A dilute three-dimensional Bose gas with a hard core and two repulsive steps

Spinless bosons fill space, with ħ = mass = 1 and a pair potential v(r) that is infinite for r < 0.2, 25 up to r = 0.8, 2.25 up to r = 1 and 0 beyond. We bound the ground-state energy per particle, e, in the thermodynamic limit, at the densities n = 0.00005, n = 0.000001, n = 2×10⁻¹¹ and n = 10⁻¹⁴.

Bounds on e are rounded outwards (lower ones down, upper ones up), and the gaps between them come from the printed numbers. Each k² is rounded down.

Solve ∇²f = vf outwards, with sinh(κr)/r and cosh(κr)/r, κ = √v: κ = 5 gives f′/f = 3.775 at r = 0.8 and κ = 1.5 gives f′/f = 1.764 at r = 1. Matching 1 − a/r gives the scattering length a = 1.764/2.764 = 0.6382. Energies marked * are in units of the dilute limit, 2πna.

Dyson's lemma. If −∇²f + vf = k²f has f > 0 and f′ ≥ 0 up to R, then integrating along rays in the other particles' Voronoi cells gives H ≥ k²X/2, where X counts the particles with a neighbour within R. The others form a packing, so their share is at most √2/(nR³) (Hales), and e ≥ k²(1 − share)/2.

From above, take such an f with f′(b) just above 0, scaled to 1 from b on. Its product over pairs has e = (n/2)∫g(v − ½∇²ln f) (Jackson–Feenberg). The bracket is nonnegative, and as f ≤ 1 the pair distribution obeys g ≤ f²/(1 − h)², with h = n∫(1 − f²). So e ≤ e₂/(1 − h)², where e₂ = (n/2)∫(f′² + vf²).

Quantity | n = 0.00005 | n = 0.000001 | n = 2×10⁻¹¹ | n = 10⁻¹⁴
na³ | 0.0000130 | 2.60×10⁻⁷ | 5.20×10⁻¹² | 2.60×10⁻¹⁵
R | 38 | 140 | 5500 | 70000
k² | 0.0000359 | 7.03×10⁻⁷ | 1.15×10⁻¹¹ | 5.58×10⁻¹⁵
packed share | 0.5155 | 0.5154 | 0.425 | 0.4123
e* ≥ | 0.0433 | 0.0424 | 0.0412 | 0.0408
b | 15 | 50 | 2000 | 20000
h | 0.01846 | 0.00405 | 0.000129 | 6.42×10⁻⁶
e₂* | 1.05337 | 1.0155 | 1.0004 | 1.0000
e* ≤ | 1.0934 | 1.0238 | 1.0007 | 1.0001

Cells (Lieb–Yngvason). In Neumann cells of side ℓ, keep a share η of the kinetic energy, with gap Δ = ηπ²/(2ℓ²), and turn the rest into UX, with U = (1 − η)k²/2. In the constant state |0⟩ of p particles, let q be the chance that a pair is within R, and q₀ ≤ 1 its value without walls. Then ⟨X⟩ ≥ x = p(q/q₀)(1 − (1 − q₀)^(p−1)), and counting pairs gives ⟨X²⟩/⟨X⟩ ≤ w = min(p, p(p − 1)q[2 + (p − 2)(4q₀ + (p − 3)q)]/x). Since X ≥ X|0⟩⟨0|X/⟨X⟩, the cell's energy Eₚ is at least the smaller root of E² − (Δ + Uw)E + ΔUx, and E₁ = 0. If Eₚ ≥ μp − c up to a p at which Eₚ ≥ μp, superadditivity extends that to all p, and e ≥ μ − c/(nℓ³). The tables show a few p, and their x, w and Eₚ* use unrounded inputs.

n = 0.00005: ℓ = 35, R = 15, k² = 0.000613 and η = 0.31 give Δ* = 6.23, U* = 1.05 and q = 0.1929. Take μ* = 0.3102.
p | 2 | 4 | 6
x | 0.3857 | 1.635 | 3.035
w | 2.000 | 4.000 | 6.000
Eₚ* | 0.3159 | 1.156 | 1.864
Eₚ* − μ*p | −0.3045 | −0.0848 | 0.0028
The worst of all p ≤ 6 is p = 1, so e* ≥ 0.3102 − 0.3102/2.14375, which certifies 0.165.

n = 0.000001: ℓ = 140, R = 44, k² = 0.000023 and η = 0.24 give Δ* = 15.1, U* = 2.18 and q = 0.08880. Take μ* = 0.5012.
p | 2 | 6 | 10
x | 0.1776 | 2.056 | 4.880
w | 2.000 | 6.000 | 10.00
Eₚ* | 0.3050 | 2.648 | 5.035
Eₚ* − μ*p | −0.6974 | −0.3592 | 0.023
The worst of all p ≤ 10 is p = 2, so e* ≥ 0.5012 − 0.6974/2.744, which certifies 0.247.

n = 2×10⁻¹¹: ℓ = 8800, R = 1100, k² = 1.44×10⁻⁹ and η = 0.15 give Δ* = 119, U* = 7.63 and q = 0.007079. Take μ* = 1.107.
p | 2 | 7 | 14 | 27 | 39
x | 0.01416 | 0.2913 | 1.227 | 4.493 | 9.048
w | 2.000 | 2.353 | 3.494 | 7.815 | 14.66
Eₚ* | 0.09584 | 1.960 | 8.101 | 26.90 | 44.00
Eₚ* − μ*p | −2.11816 | −5.789 | −7.397 | −2.989 | 0.827
The worst of all p ≤ 39 is p = 14, so e* ≥ 1.107 − 7.397/13.62944, which certifies 0.564.

n = 10⁻¹⁴: ℓ = 150000, R = 12000, k² = 1.1×10⁻¹² and η = 0.076 give Δ* = 416, U* = 12.7 and q = 0.001957. Take μ* = 1.449.
p | 2 | 17 | 34 | 73 | 111
x | 0.003914 | 0.5238 | 2.122 | 9.540 | 21.30
w | 2.000 | 2.581 | 4.362 | 13.30 | 29.13
Eₚ* | 0.04675 | 6.240 | 25.07 | 104.8 | 188.1
Eₚ* − μ*p | −2.85125 | −18.393 | −24.196 | −0.977 | 27.261
The worst of all p ≤ 111 is p = 34, so e* ≥ 1.449 − 24.196/33.75, which certifies 0.732.

Result | n = 0.00005 | n = 0.000001 | n = 2×10⁻¹¹ | n = 10⁻¹⁴
e* ≥, cells reoptimized for Temple's Ux(Δ − Uw)/(Δ − Ux) | 0.143 | 0.221 | 0.550 | 0.728
best gap/upper bound | 85% | 76% | 44% | 27%